Order of two Bloch levels at Z in a tetragonal lattice with space group P4₂/mcm

A particle in the infinite continuum has H = −∇² + V, with

V = 0.3 C₁ + 0.3 C₂
C₁ = cos x + cos y
C₂ = sin x sin y cos z

The coordinates are the phases bᵢ·r of the cell's reciprocal basis, so ∇² = ∂x² + ∂y² + 0.75∂z², with energies in units of ħ²b₁²/2m. Reciprocal vectors G = (h, j, l) have integer entries, and |G|² = h² + j² + 0.75l².

At Bloch vector k = (0, 0, 1/2), sector A is even under (x, y, z) → (y, x, z), and odd under (−y, −x, z) and (x, y, −z). Sector B is even under (−y, −x, z), and odd under (x, y, −z) and (−x, −y, z). Bound their lowest levels, E_A and E_B, and Δ = E_B − E_A.

Bounds are rounded outwards (lower ones down, upper ones up), and each term in a sum's upper bound is rounded up. Percentages, and bounds on Δ for this V, come from the printed numbers.

Term by term V ≥ −(0.3×2 + 0.3×1) = −0.9, and subdividing the cell proves V ≥ v = −0.601.

Sector A has symmetrized waves of kinetic energy 1.1875, 2.1875, 2.6875, …, of which eight are needed.

function | kinetic energy t | mean square
f₁ = sin x sin(z/2) + sin y sin(z/2) | 1.1875 | 1/2
f₂ = sin(x + y) sin(z/2) | 2.1875 | 1/4
f₃ = sin x sin(3z/2) + sin y sin(3z/2) | 2.6875 | 1/2
f₄ = sin 2x sin(z/2) + sin 2y sin(z/2) | 4.1875 | 1/2
f₅ = sin(2x + y) sin(z/2) + sin(x + 2y) sin(z/2) | 5.1875 | 1/2
f₆ = sin(2x − y) sin(z/2) − sin(x − 2y) sin(z/2) | 5.1875 | 1/2
f₇ = sin(2x + y) sin(3z/2) + sin(x + 2y) sin(3z/2) | 6.6875 | 1/2
f₈ = sin(2x − y) sin(3z/2) − sin(x − 2y) sin(3z/2) | 6.6875 | 1/2

C₁f₁ = f₂ + (1/2) f₄
C₂f₁ = −(1/4) f₁ + (1/4) f₃ + (1/8) f₅ − (1/8) f₆ − (1/8) f₇ + (1/8) f₈
Vf₁ = −0.075 f₁ + 0.3 f₂ + 0.075 f₃ + 0.15 f₄ + 0.0375 f₅ − 0.0375 f₆ − 0.0375 f₇ + 0.0375 f₈

So f₁ has energy θ = 1.1875 − 0.075 = 1.1125, and squared couplings (after normalization) w₂ = 0.3²/2 = 0.045, w₃ = 0.075² = 0.005625, w₄ = 0.15² = 0.0225, w₅ = 0.0375² = 9/6400, w₆ = 0.0375² = 9/6400, w₇ = 0.0375² = 9/6400 and w₈ = 0.0375² = 9/6400. Orthogonal to f₁, H ≥ t + v ≥ 2.1875 − 0.601 = 1.5865. By the Schur complement, any E below 1.5865 with Σ w/(t + v − E) ≤ θ − E is a lower bound. At E = 1.017 the sum is 0.045/0.5695 + 0.005625/1.0695 + 0.0225/2.5695 + 0.0028125/3.5695 + 0.0028125/5.0695 ≤ 0.0791 + 0.0053 + 0.0088 + 0.0008 + 0.0006 = 0.0946, and θ − E = 0.0955, so E_A ≥ 1.017. Temple's inequality, with variance Σw = 0.07875 and the second level at least 1.5865, gives 1.1125 − 0.07875/0.474 ≥ 0.946. V averages 0 in f₂, so f₁ + u f₂ has energy (1.1125 + 0.3 u + 1.09375 u²)/(1 + 0.5 u²), and u = −0.27 gives E_A ≤ 1.073.

Sector B starts at t = 1.1875, 2.1875, 2.6875, …, of which eight are needed.

function | t | mean square
g₁ = sin x sin(z/2) − sin y sin(z/2) | 1.1875 | 1/2
g₂ = sin(x − y) sin(z/2) | 2.1875 | 1/4
g₃ = sin x sin(3z/2) − sin y sin(3z/2) | 2.6875 | 1/2
g₄ = sin 2x sin(z/2) − sin 2y sin(z/2) | 4.1875 | 1/2
g₅ = sin(2x + y) sin(z/2) − sin(x + 2y) sin(z/2) | 5.1875 | 1/2
g₆ = sin(2x − y) sin(z/2) + sin(x − 2y) sin(z/2) | 5.1875 | 1/2
g₇ = sin(2x + y) sin(3z/2) − sin(x + 2y) sin(3z/2) | 6.6875 | 1/2
g₈ = sin(2x − y) sin(3z/2) + sin(x − 2y) sin(3z/2) | 6.6875 | 1/2

C₁g₁ = g₂ + (1/2) g₄
C₂g₁ = (1/4) g₁ − (1/4) g₃ + (1/8) g₅ − (1/8) g₆ − (1/8) g₇ + (1/8) g₈
Vg₁ = 0.075 g₁ + 0.3 g₂ − 0.075 g₃ + 0.15 g₄ + 0.0375 g₅ − 0.0375 g₆ − 0.0375 g₇ + 0.0375 g₈

Here θ = 1.1875 + 0.075 = 1.2625, and w₂ = 0.3²/2 = 0.045, w₃ = 0.075² = 0.005625, w₄ = 0.15² = 0.0225, w₅ = 0.0375² = 9/6400, w₆ = 0.0375² = 9/6400, w₇ = 0.0375² = 9/6400 and w₈ = 0.0375² = 9/6400. E must stay below 2.1875 − 0.601 = 1.5865. At E = 1.14 the sum is 0.045/0.4465 + 0.005625/0.9465 + 0.0225/2.4465 + 0.0028125/3.4465 + 0.0028125/4.9465 ≤ 0.101 + 0.006 + 0.010 + 0.001 + 0.001 = 0.119, and θ − E = 0.1225, so E_B ≥ 1.14. Temple's inequality, with variance Σw = 0.07875, gives 1.2625 − 0.07875/0.324 ≥ 1.01. V averages 0 in g₂, so g₁ + u g₂ has energy (1.2625 + 0.3 u + 1.09375 u²)/(1 + 0.5 u²), and u = −0.31 gives E_B ≤ 1.22.

So far 0.067 ≤ Δ ≤ 0.203, which already puts A lower. Now let P project on a sector's n functions of least kinetic energy, listed above or not. Ritz's upper bound ignores the rest. Schur's lower bound keeps the couplings to them, but lowers V to −0.601 among them. Aronszajn's lowers W = V + 0.601 ≥ 0 to WP(PWP)⁻¹PW, and also bounds the second level, which Temple's inequality needs.

sector | n | Ritz (upper) | Schur | Aronszajn | Temple | (upper − best lower)/splitting | time
A | 1 | 1.113 | 1.017 | 1.030 | 0.984 | 58% | 5 ms
A | 3 | 1.069 | 1.057 | 1.058 | 1.043 | 7.6% | 5 ms
A | 7 | 1.06032 | 1.05968 | 1.05969 | 1.05759 | 0.44% | 5 ms
A | 18 | 1.0597520 | 1.0597480 | 1.0597480 | 1.0597205 | 0.0028% | 5 ms
A | 42 | 1.05974828 | 1.05974826 | 1.05974826 | 1.05974815 | 1.4×10⁻⁵% | 9 ms
B | 1 | 1.27 | 1.14 | 1.15 | 1.09 | 83% | 5 ms
B | 3 | 1.213 | 1.201 | 1.202 | 1.183 | 7.6% | 5 ms
B | 7 | 1.20429 | 1.20363 | 1.20363 | 1.20114 | 0.46% | 5 ms
B | 18 | 1.2037036 | 1.2036979 | 1.2036980 | 1.2036543 | 0.0039% | 6 ms
B | 42 | 1.20369833 | 1.20369831 | 1.20369831 | 1.20369817 | 1.4×10⁻⁵% | 9 ms

Hence 0.14395003 ≤ Δ ≤ 0.14395007, and A is lower. Among all the levels at this k (uncertified), E_A is shared by bands 3 and 4 and E_B is shared by bands 9 and 10.

First-order perturbation theory gives Δ = 0.15. Second order gives 1.1125 − 0.045/1 − 0.005625/1.5 − 0.0225/3 − 0.0028125/4 − 0.0028125/5.5 ≈ 1.05504 for A, which is provably too low, by about 3.3% of |Δ|. For B it gives 1.2625 − 0.045/1 − 0.005625/1.5 − 0.0225/3 − 0.0028125/4 − 0.0028125/5.5 ≈ 1.20504, which is provably too high, by about 0.93% of |Δ|.

By Hellmann–Feynman, ⟨C⟩ is a level's slope in that term's amplitude. The means in the converged states are uncertified, and the last column is proved.

term | mean in f₁ | in state A | in g₁ | in state B | Δ without the term
C₁ | 0 | −0.31 | 0 | −0.35 | [0.149, 0.150]
C₂ | −1/4 | −0.27 | 1/4 | 0.21 | [−0.000001, 0.000001]